Handy–Bessis bounds for a superconducting island with Josephson energy −20 cos φ − 8 cos 2φ

A superconducting island has H = 4n² + V in units of its charging energy e²/2C, with V = −20 cos φ − 8 cos 2φ. The phase φ has period 2π, and n = −i d/dφ counts Cooper pairs, with no cut-off. V has a local minimum of −28.0 at φ = 0; a local minimum of 12.0 at φ = π; local maxima of 14.2 at φ ≈ ±2.25. Bound the lowest level, E₀.

Bounds, including derived ones, are rounded outwards (lower ones down, upper ones up). Widths come from the printed numbers.

The lowest state has no node, so cₜ = ∫ψ cos tφ dφ are the moments of a positive measure. For a test function h, (H − E)h = R with
  R = −4h″ + (−20 cos φ − 8 cos 2φ − E)h.
At E = E₀, ∫Rψ dφ = 0. Taking h = cos tφ gives
  −4cₜ₊₂ − 10cₜ₊₁ + [4t² − E]cₜ − 10cₜ₋₁ − 4cₜ₋₂ = 0
With c₀ = 1, in terms of E and c₁,
  c₂ = −0.125E − 2.5c₁
  c₃ = (−40 + 5E + 100c₁ − 4Ec₁)/16
  c₄ = (168 − 41E + E² − 900c₁ + 40Ec₁)/32
  c₅ = (−2280 + 445E − 10E² + 8436c₁ − 444Ec₁ + 4E²c₁)/64
  c₆ = (22952 − 5101E + 155E² − E³ − 101460c₁ + 5760Ec₁ − 60E²c₁)/128

Their Toeplitz matrix must be positive. Where that fails, some h has R > 0, which the integral above forbids at E₀. At E = −22,
  h = 1.9 − cos φ + cos 2φ
  h″ = cos φ − 4 cos 2φ
  R = 47.8 − 70 cos φ + 32.8 cos 2φ − 6 cos 3φ − 4 cos 4φ
R is positive, with minimum 0.60 at φ = 0. As h > 0 too, the local energy E + R/h exceeds E, and E₀ > −22 (Barta).
At E = −18.57,
  h = 242 + 362 cos φ + 185 cos 2φ + 62 cos 3φ + 18 cos 4φ + 3 cos 5φ + cos 6φ
  h″ = −362 cos φ − 740 cos 2φ − 558 cos 3φ − 288 cos 4φ − 75 cos 5φ − 36 cos 6φ
  R = 133.94 − 215.66 cos φ + 147.45 cos 2φ − 106.66 cos 3φ + 92.26 cos 4φ − 82.29 cos 5φ + 60.57 cos 6φ − 22 cos 7φ − 4 cos 8φ
R is positive, with minimum 1.1 at φ ≈ ±0.696. Also h > 0, so E₀ > −18.57.
At E = −18,
  h = −5.7 − 16 cos φ − 6 cos 2φ − 2 cos 3φ − cos 4φ
  h″ = 16 cos φ + 24 cos 2φ + 18 cos 3φ + 16 cos 4φ
  R = 81.4 − 106 cos φ + 25.6 cos 2φ + 26 cos 3φ − 38 cos 4φ + 18 cos 5φ + 4 cos 6φ
R is positive, with minimum 1.3 at φ ≈ ±0.459. Here h changes sign at φ ≈ ±1.64. Kept only where h < 0, so that hR < 0, the test function is a trial state of energy below E, so E₀ < −18.
At E = −18.53,
  h = −227 − 367 cos φ − 175 cos 2φ − 63 cos 3φ − 17 cos 4φ − 3 cos 5φ − cos 6φ
  h″ = 367 cos φ + 700 cos 2φ + 567 cos 3φ + 272 cos 4φ + 75 cos 5φ + 36 cos 6φ
  R = 163.69 − 258.51 cos φ + 141.25 cos 2φ − 35.39 cos 3φ − 39.01 cos 4φ + 76.41 cos 5φ − 64.53 cos 6φ + 22 cos 7φ + 4 cos 8φ
R is positive, with minimum 1.2 at φ ≈ ±1.03. Here h changes sign at φ ≈ ±2.29, so E₀ < −18.53.
The table has the best bounds found as more moments are used, each with an exactly checked h. Diagonalization guides the search for E. The interval's width is relative to the first excitation energy, E₁ − E₀ ≈ 17.1.

moments up to | largest parity block | E₀ | width | seconds
harmonic 2 | 2 | [−28.1, 14.5] | 2.5 | 0.03
harmonic 4 | 3 | [−21.3, −10.1] | 0.65 | 0.02
harmonic 6 | 4 | [−18.86, −18.16] | 0.041 | 0.03
harmonic 8 | 5 | [−18.564, −18.536] | 0.0016 | 0.03
harmonic 10 | 6 | [−18.55064, −18.55003] | 3.6×10⁻⁵ | 0.04
harmonic 12 | 7 | [−18.5503447, −18.5503363] | 4.9×10⁻⁷ | 0.05
harmonic 14 | 8 | [−18.5503406, −18.5503404] | 1.2×10⁻⁸ | 0.06

Let E* be the lowest level for V = −10 cos φ − 8 cos 2φ. With test functions h,
  R = −4h″ + (−10 cos φ − 8 cos 2φ − E)h
  −4cₜ₊₂ − 5cₜ₊₁ + [4t² − E]cₜ − 5cₜ₋₁ − 4cₜ₋₂ = 0
  c₂ = −0.125E − 1.25c₁
  c₃ = (−40 + 5E + 50c₁ − 8Ec₁)/32
  c₄ = (72 − 89E + 4E² − 1050c₁ + 80Ec₁)/128
At E = −10.1,
  h = 16.4 + 16 cos φ + 10 cos 2φ + 2 cos 3φ + cos 4φ
  h″ = −16 cos φ − 40 cos 2φ − 18 cos 3φ − 16 cos 4φ
  R = 45.64 − 60.4 cos φ + 35.8 cos 2φ − 26.8 cos 3φ + 24.1 cos 4φ − 13 cos 5φ − 4 cos 6φ
R is positive, with minimum 1.3 at φ = 0. Also h > 0, so E* > −10.1.
At E = −9.3,
  h = −8.3 − 20 cos φ − 7 cos 2φ − 2 cos 3φ − cos 4φ
  h″ = 20 cos φ + 28 cos 2φ + 18 cos 3φ + 16 cos 4φ
  R = 50.81 − 60 cos φ + 3.3 cos 2φ + 29.4 cos 3φ − 35.3 cos 4φ + 13 cos 5φ + 4 cos 6φ
R is positive, with minimum 1.2 at φ ≈ ±0.387. Here h changes sign at φ ≈ ±1.75, so E* < −9.3.
Moments up to harmonic 14 put E* in [−9.7340416, −9.7340415], and E* − E₀ in [8.8162988, 8.8162991].